O(2) quantum rotors on the kagome lattice

Each site of the infinite kagome lattice (corner-sharing triangles) has a unit vector n with 2 components, whose squared angular momentum L² has levels l². A site has 4 neighbours.
H = ½ Σ L_i² − 0.1 Σ_⟨ij⟩ n_i·n_j.
Bound the ground-state energy per site, e.

Bounds are rounded outwards (lower ones down, upper ones up). Gaps come from the printed bounds.

Write the coupling as −0.2n·γn, where the matrix γ has 1/4 on bonds. Then −1 ≤ γ ≤ 1, and dropping L² gives e ≥ −0.2. Next give each bond the share |γ_ij| of its ends' kinetic energy. Its ground state is rotation invariant, and there it is |γ_ij| times the pendulum L² − 0.4 cos θ, with cos θ = n_i·n_j, which is tridiagonal on the zonal harmonics C_l, since cos θ C_l = ½(C_(l+1) + C_|l−1|). Its off-diagonal entries are negative, so putting any positive numbers in place of the C_l bounds it by the least ratio of a row's value to its C_l. Successive ratios C_l/C_(l−1) = 0.188, 0.0517, 1, 1, … give at least −0.0752. The shares add up to ½ per site, so e ≥ −0.038.

Completing a square gives L_i² ≥ div F_i − F_i² for any tangent field F_i. For a matrix B = b(γ), let F_i be the part of (Bn)_i tangent to the sphere, and s = n_i·(Bn)_i. Then L_i² ≥ B_ii − s + s² − (Bn)_i², and s² − s ≥ −1/4. What is left of H is a quadratic form in unit vectors, which its extreme eigenvalue bounds, so
e ≥ ½ tr b − 1/8 − ½ max(b² + 0.4γ),
with the trace taken per site and the maximum over −1 ≤ γ ≤ 1. Closed walks give tr γ² = 4/4² = 1/4, tr γ³ = 4/4³ = 1/16, tr γ⁴ = 28/4⁴, tr γ⁵ = 60/4⁵ and tr γ⁶ = 264/4⁶, while tr γ = 0.
b = 0.647 − 0.309γ has tr b = 0.647 and b² + 0.4γ = 0.418609 + 0.000154γ + 0.095481γ² ≤ 0.5143, so e ≥ −0.059.
b = 0.664 − 0.33γ − 0.119γ² has tr b = 0.63425 and b² + 0.4γ = 0.440896 − 0.03824γ − 0.049132γ² + 0.07854γ³ + 0.014161γ⁴ ≤ 0.4463, so e ≥ −0.032.
b = 0.661 − 0.308γ − 0.107γ² − 0.053γ³ has tr b ≈ 0.63094 and b² + 0.4γ = 0.436921 − 0.007176γ − 0.04659γ² − 0.004154γ³ + 0.044097γ⁴ + 0.011342γ⁵ + 0.002809γ⁶ ≤ 0.4373, so e ≥ −0.029.
The spherical model's b = √(0.40321 − 0.4γ) has tr b ≥ 0.6062 by Gauss quadrature, so e ≥ −0.024.

From above, independent rotors with |ψ|² = exp(κ cos θ) have ⟨cos θ⟩ = m(κ) = I₁(κ)/I₀(κ) and energy (1/8)κm − 0.2m². No κ that was tried goes below 0. Let h = 0.4γn. The Jastrow state |ψ|² = exp(½β Σ n·h) has, by parts, the energy ((1/8)β − ½)⟨n·h⟩. Take β = 1.9. Given the neighbours, n·h has the mean |h|m(β|h|). As m(x)/x falls, |h| ≤ 0.4, and ⟨h²⟩ ≥ 0.04 by Griffiths' inequality, ⟨n·h⟩ ≥ 0.1m(0.76) ≥ 0.03549, and e ≤ −0.009. If |ψ|² is the distribution of the directions of correlated Gaussian vectors, the bound is only −0.006.

The table collects the lower bounds, by the degree of b. Gaps to −0.009 are relative to the best trial state's |e|, 0.009.
method | e ≥ | gap | seconds
single bonds | −0.038 | 322% | –
degree 1 | −0.059 | 556% | 0.005
degree 2 | −0.032 | 256% | 0.007
degree 3 | −0.029 | 222% | 0.01
degree 5 | −0.025 | 178% | 0.02
degree 8 | −0.024 | 167% | 0.05
square root | −0.024 | 167% | 0.1
So −0.024 ≤ e ≤ −0.009. Second-order perturbation theory gives −(2 × 0.01)/2 ≈ −0.010, which isn't excluded. Spin waves give −0.2 + 1/2 × 0.603 ≈ 0.10, above a trial state.

With N components, the coupling scaled as N(N − 1), and the better lower bound's gap relative to the size of the upper bound:
N | factor | e ≥ (bonds) | e ≥ (square root) | e ≤ | state | gap
3 | 3 | −0.1118 | −0.0511 | −0.0276 | Jastrow | 85%
5 | 10 | −0.367 | −0.140 | −0.090 | Jastrow | 56%
9 | 36 | −1.304 | −0.448 | −0.351 | Gaussian | 28%
16 | 120 | −4.324 | −1.408 | −1.231 | Gaussian | 14%
32 | 496 | −17.79 | −5.62 | −5.25 | Gaussian | 7.0%